Random isotopes in a harmonic simple cubic lattice: the zero-point energy

Atoms of mass 1 on the infinite simple cubic lattice have one displacement x each. A site has 6 neighbours. A bond costs ½K(x_i − x_j)², with K = 1. Independently, with probability 1/2, each atom has its mass multiplied by 3.
Bound the quantum ground-state energy per atom, e, with ħ = 1.

Bounds and ranges, including those in percent, are rounded outwards (lower ends down, upper ends up). Gaps and other percentages come from the printed bounds.

Let ξ = 1 or 1/3 be the factor on an atom's inverse mass, so that ξ_k = ⟨ξᵏ⟩ = 2/3, 5/9, 14/27, 41/81, 122/243. With D the force-constant matrix in mass-weighted coordinates, e = ½ tr √D per atom. This is 1.19376 to 1.19381 if every ξ = 1, and 0.68922 to 0.68925 if every ξ = 1/3. It is jointly concave in the ξ's and, as a trace norm, jointly convex in their square roots. By Jensen's inequality, the uniform crystal with ξ = 2/3 gives e ≤ 0.9748, and that with ξ = 0.622 ≤ ⟨√ξ⟩² gives e ≥ 0.9414. The latter is also the energy of two pure domains, up to rounding.

At most μ₀ = 1 mode per atom can have ω > 0. The moments μ_k = tr Dᵏ per atom are sums over closed walks on the atoms. Staying has the weight 6/m, and stepping along a bond −K/m. Using one atom j times brings a factor ξ_j:
μ₁ = 6ξ₁ = 4
μ₂ = 36ξ₂ + 6ξ₁² = 68/3
μ₃ = 216ξ₃ + 108ξ₁ξ₂ = 152
μ₄ = 1296ξ₄ + 864ξ₁ξ₃ + 438ξ₂² + 60ξ₁²ξ₂ + 24ξ₁⁴ = 29954/27
μ₅ = 7776ξ₅ + 6480ξ₁ξ₄ + 6660ξ₂ξ₃ + 900ξ₁²ξ₃ + 900ξ₁ξ₂² + 720ξ₁³ξ₂ = 230048/27

Now 2e sums ω over the modes, and μ_k sums ω²ᵏ. By Hölder's inequality, e ≤ ½√(μ₀μ₁) ≤ 1.0000 and e ≥ ½√(μ₁³/μ₂) ≥ 0.8401. Polynomials that are nonnegative for ω ≥ 0 and have no odd power beyond ω, summed over the modes, do better:
(ω − 1.5)²(ω − 2.5)²(ω² + 8ω + 19.75) = ω⁶ − 20.75ω⁴ + 238.1875ω² − 480ω + 277.734375 ≥ 0, so 960e ≤ 277.734375μ₀ + 238.1875μ₁ − 20.75μ₂ + μ₃, or e ≤ 0.9502.
ω(ω − 2)²(ω − 2.5)²(404ω³ + 3636ω² + 11821ω + 14580) = 404ω⁸ − 8682ω⁶ + 72845.25ω⁴ − 360575ω² + 364500ω ≥ 0, so 729000e ≥ 360575μ₁ − 72845.25μ₂ + 8682μ₃ − 404μ₄, or e ≥ 0.9089.

Such polynomials with n double roots need the moments up to μ_2n, and the best roots are Gauss nodes. The moments are exact, from an expansion in the fluctuations of ξ with the listed number of terms.
n | μ_2n/μ_(2n−1) | terms | e ≥ | e ≤ | gap/upper bound | seconds from n − 1 to n
2 | 7.30 | 260 | 0.918 | 0.949 | 3.3% | 0.003
3 | 7.96 | 2196 | 0.9354 | 0.9445 | 0.96% | 0.007
4 | 8.38 | 17372 | 0.9393 | 0.9433 | 0.42% | 0.03
5 | 8.69 | 133252 | 0.94094 | 0.94287 | 0.20% | 0.3
6 | 8.92 | 1009256 | 0.94167 | 0.94271 | 0.11% | 3
In all, 0.94167 ≤ e ≤ 0.94271.

The random mixture lies 0.01% to 0.13% above two pure domains, so zero-point motion strictly favours demixing. At other probabilities, with n = 5 or the domains for the lower bound:
probability | μ₁ | μ₂ | e ≥ | e ≤ | excess over domains
0.1 | 5.6 | 2852/75 | 1.14330 (domains) | 1.14396 | at most 0.058%
0.25 | 5 | 193/6 | 1.06762 (domains) | 1.06873 | at most 0.11%
0.75 | 3 | 13.5 | 0.81535 (domains) | 0.81649 | at most 0.14%
0.9 | 2.4 | 8.16 | 0.73967 (domains) | 0.74036 | at most 0.093%